He₂³⁺ along a magnetic field of 4.7e9 T

Nuclei of charges 2 and 2 are fixed on the z axis at −0.03 and 0.03, at distances r₁ and r₂ from the electron. In atomic units the nonrelativistic electron has H = ½(p + A)² − 10000 − 2/r₁ − 2/r₂, with A = 10000(−y, x, 0), so B = 20000, and the lowest Landau level is at 0. In the 3D continuum, enclose E, the lowest level with L_z = −1.

Bounds, including those on constants and percentages, are rounded outwards (lower ones down, upper ones up), as are the least and greatest depths. Gaps and percentages come from the printed numbers.

A share 0.014 of p²/2 holds the united charge's level n = 2 at −2/0.014, and lowers the Landau level by 20000(1 − √0.986) ≈ 140.5, so E ≥ −284.

The Landau level n costs 20000n. Let Vₙ(z) be the attraction's element between levels 0 and n. A unit charge at the origin has V₀ = 100·[(1 − 2ζ²)g + 2ζ]/2, with ζ = 100·|z| and g = √π exp(ζ²) erfc ζ. That peaks at ½√(10000π) ≤ 88.7, where (Vₙ/V₀)² = 1/8, 3/64 and 25/1024 for n = 1, 2, 3, and falls as 1/|z| − 0.0001/|z|³. On n ≥ 1, a computed matrix norm gives 1/r ≤ 0.73n√B, so the attraction uses at most 4·0.73/√20000 ≤ 0.021 of those levels' cost. Completing the square on them puts E between the lowest levels of the 1D wells V₀ (of all the nuclei) and
  W = V₀ + Y/0.979,  Y = Σ Vₙχₙ over all n ≥ 1.
Freezing z gives χₙ = Vₙ/(20000n), and Schur's test allows the smoothed χₙ = (20000n + ½p_z²)⁻¹Vₙ. The table's Y is summed from unrounded Vₙ.
z | axial attraction | V₀ | V₁ | V₂ | frozen Y | smoothed Y
0 | 133 | 121 | 7.04 | 0.93 | 0.0025 | 0.0032
0.03 | ∞ | 210 | 63.2 | 38 | 0.27 | 0.20
0.0325 | 832 | 201 | 55.9 | 32 | 0.20 | 0.16
0.035 | 431 | 185 | 43.9 | 22 | 0.11 | 0.10
0.04 | 229 | 152 | 24.9 | 9.3 | 0.034 | 0.038
0.05 | 125 | 108 | 8.69 | 1.8 | 0.0039 | 0.0050
0.08 | 58.2 | 56.6 | 1.06 | 0.060 | 5.7e-5 | 6.3e-5
0.23 | 17.7 | 17.7 | 0.0255 | 1.0e-4 | 3.2e-8 | 3.3e-8

A well of given area binds most as a delta function. With V₀ ≤ min(88.7, 1/distance) per unit charge, V₀'s part above 89 has area at most 8 ln(354.8/89), and the frozen term adds 0.012, making 11.08 at most. So E ≥ −89 − 11.08²/2 ≥ −151.

The nodes of u″ = −q²u, q² = 2(depth + ε), count the levels below ε. Take ε = −97.9 with the frozen W's greatest depth in each step, and ε = −71.5 with V₀'s least. Start from u′(0) = 0, by symmetry, and carry q and u′/u unrounded.
z | greatest | q | final u′/u | least | q | final u′/u
0 to 0.013 | 138 | 8.96 | −1.05 | 121 | 9.95 | −1.29
0.013 to 0.02 | 163 | 11.4 | −1.98 | 137 | 11.4 | −2.23
0.02 to 0.026 | 196 | 14.0 | −3.19 | 162 | 13.5 | −3.37
0.026 to 0.033 | 211 | 15.0 | −4.89 | 195 | 15.7 | −5.23
0.033 to 0.039 | 198 | 14.1 | −6.28 | 158 | 13.2 | −6.47
0.039 to 0.045 | 159 | 11.1 | −7.29 | 126 | 10.4 | −7.41
0.045 to 0.054 | 127 | 7.63 | −8.36 | 95.9 | 6.99 | −8.42
0.054 to 0.07 | 96.2 | 1.84i | −9.59 | 67 | 3.00i | −9.56
0.07 to 0.08 | 67.2 | 7.84i | −9.93 | 56.4 | 5.50i | −10.2
0.08 to 0.12 | 56.6 | 9.09i | −10.9 | 35.2 | 8.52i | −12.3
Beyond 0.12 the depths 35.4 and 0 add a node if u′/u < −11.2 and −12.0. With 0 and 1 nodes in z > 0, −97.9 ≤ E ≤ −71.5.

With fine steps, and χ₁ to χ_N smoothed and used in the trial f(z)(|0⟩ + Σχₙ|n⟩):
N | lower | upper | gap/binding | seconds
0 | −84.818 | −84.779 | 0.046% | 0.5
1 | −84.815 | −84.803 | 0.014% | 0.6
3 | −84.8140 | −84.8071 | 0.0081% | 0.6
10 | −84.8139 | −84.8078 | 0.0072% | 0.6
40 | −84.8139 | −84.8078 | 0.0072% | 0.6
Relative gaps use the electron's binding energy at the best upper bound, 84.8078, or about 2310 eV. The adiabatic approximation, which keeps V₀ alone, has its level between −84.7839 and −84.7790. So the fine steps account for a gap of at most 0.0058%, and that approximation misses between 0.028% and 0.042% of the binding. The binding energy is overstated 3.3 times by the shared kinetic energy and 1.78 times by the delta-well inequality.

The adiabatic state has ⟨V₀⟩ ≈ 111 and √⟨z²⟩ ≈ 0.0735 (uncertified), and rms distance from the axis √(4/20000) ≈ 0.0141.

At spacing R the nuclei repel with 4/R:
R | E from | to | total from | to
0.015 | −95.431 | −95.422 | 171.235 | 171.245
0.03 | −92.516 | −92.509 | 40.817 | 40.825
0.045 | −88.780 | −88.773 | 0.108 | 0.116
0.06 | −84.814 | −84.807 | −18.148 | −18.140
0.09 | −77.266 | −77.260 | −32.822 | −32.815
0.12 | −70.785 | −70.779 | −37.452 | −37.445
0.24 | −54.295 | −54.290 | −37.629 | −37.623
These points don't bracket a minimum. A lone He⁺ with L_z = −1 has its lowest level between −36.167 and −36.163, so at R = 0.24 the ion lies at least 1.45 below that and a distant bare nucleus.